Closed-form bounds for a 14-site piece of the square lattice in the Hubbard model

The sites, with one orbital each, lie on a square grid:

 1   2   3   4   5
 6   7   8       9
10  11  12  13  14

The 18 nearest-neighbour bonds are 1–2–3–4–5, 6–7–8, 10–11–12–13–14, 1–6, 2–7, 3–8, 5–9, 6–10, 7–11, 8–12 and 9–14. The Hamiltonian is H = −t Σ hᵢⱼ + U Σ nᵢ↑nᵢ↓, where hᵢⱼ = Σσ (c†ᵢσ cⱼσ + h.c.) hops along a bond. Here t = 1 and U = 6, so energies are in units of t.

We bracket E₀, the lowest energy of this finite lattice model with 14 electrons, from the bond graph and its spectrum. Working figures are rounded, while bounds come from interval arithmetic.

Bounds are rounded outwards (lower ones down, upper ones up), and working figures to the nearest. Gaps and percentages come from the printed bounds, and a percentage after “at least” is rounded down.

The graph is bipartite, with the seven sites 1, 3, 5, 7, 10, 12 and 14 on one sublattice and seven on the other, so by Lieb's theorem the ground state has spin 0. Its adjacency matrix A has two zero eigenvalues, and the others are ±x, where y = x² solves y⁶ − 18y⁵ + 114y⁴ − 328y³ + 437y² − 230y + 24 = 0. So x = 2.8881, 1.8770, 1.7321, 1.4142, 1 and 0.3689. Dropping the repulsion gives E₀ ≥ −2Σx ≥ −18.561.

At half filling the repulsion equals 3Σ(nᵢ − 1)². Shared equally among each site's bonds, it leaves 18 dimers, whose lowest states are singlets at w/2 − √(w²/4 + 4), with w the mean of 6/degree over the two ends.

degrees | bonds | w | energy ≥
2 and 2 | 4 | 3 | −1.0000
2 and 3 | 6 | 5/2 | −1.1085
3 and 3 | 4 | 2 | −1.2361
3 and 4 | 4 | 7/4 | −1.3081

These add up to −20.8278, worse than dropping the repulsion. Give each site all of its repulsion and half of each hop. Its d neighbours act as one orbital with hopping √d/2, so that star's lowest energy is 1.5 − √(2.25 + d). With seven of degree 2, six of degree 3 and one of degree 4, E₀ ≥ −7×0.5616 − 6×0.7913 − 1.0000 = −9.6790.

Langer and Mattis's bound splits H − 21 by spin, into two copies of Tσ + 1.5Σsᵢ(nᵢσ − ½), where Tσ is one spin's hopping and sᵢ = 2nᵢ,−σ − 1 = ±1 is conserved. With s the diagonal matrix of those signs, each is at least −½tr√(A² + 2.25 − 1.5(As + sA)). Changing sign on one sublattice reverses only the last term, so by concavity it can be dropped:
E₀ ≥ 21 − tr√(A² + 2.25) ≈ 21 − 2(3.2544 + 2.4027 + 2.2913 + 2.0615 + 1.8028 + 1.5447) − 2×1.5 = −8.7148, and the certified bound is E₀ ≥ −8.715.

For upper bounds, let the two spins fill the negative levels of −A with opposite staggered potentials ±Δ. At Δ = 2.6, with ω = √(x² + Δ²), each eigenvalue ±x contributes −x²/ω to the hopping energy and Δ/ω to the total staggered moment.

x | eigenvalues | ω | x²/ω | Δ/ω
2.8881 | 2 | 3.8860 | 2.1465 | 0.6691
1.8770 | 2 | 3.2067 | 1.0987 | 0.8108
1.7321 | 2 | 3.1241 | 0.9603 | 0.8322
1.4142 | 2 | 2.9597 | 0.6757 | 0.8785
1.0000 | 2 | 2.7857 | 0.3590 | 0.9333
0.3689 | 2 | 2.6260 | 0.0518 | 0.9901
0.0000 | 2 | 2.6000 | 0.0000 | 1.0000

The hopping energy is −10.5840, and the moment per site is m = 0.87343. Each site's double occupancy is (1 − mᵢ²)/4, and uneven moments only lower the total, so this spin-density wave's repulsion is at most 21(1 − m²) ≈ 4.9795, and E₀ ≤ −5.604. A self-consistent unrestricted determinant reaches −5.613, with |n↑ − n↓| = 0.90 (1, 10), 0.89 (4, 5, 9, 13, 14), 0.86 (2, 6, 8, 11), 0.85 (3, 12) and 0.83 (7) on the sites in brackets.

A product of singlets puts the two-electron ground state on 1–2, 3–8, 4–5, 6–10, 7–11, 9–14 and 12–13 (3 − √13 = −0.60555 each). The other 11 bonds average to zero, so E₀ ≤ −4.238.

With the unrestricted determinant, −8.715 ≤ E₀ ≤ −5.613, a gap of 55% of that state's binding energy from separate sites. A matrix-product state of bond dimension 200 reaches −6.818, so at least 38% of that gap is on the upper side. The ground state is also a trial state at any other U′, with energy E₀ + (U′ − 6)D, where D = Σ⟨nᵢ↑nᵢ↓⟩. Langer and Mattis's bound is −12.952 at U′ = 2.5 and −4.560 at U′ = 14.5, so (−4.560 + 6.818)/8.5 ≤ D ≤ (−6.818 + 12.952)/3.5. The mean double occupancy D/14 therefore lies between 0.018 and 0.126.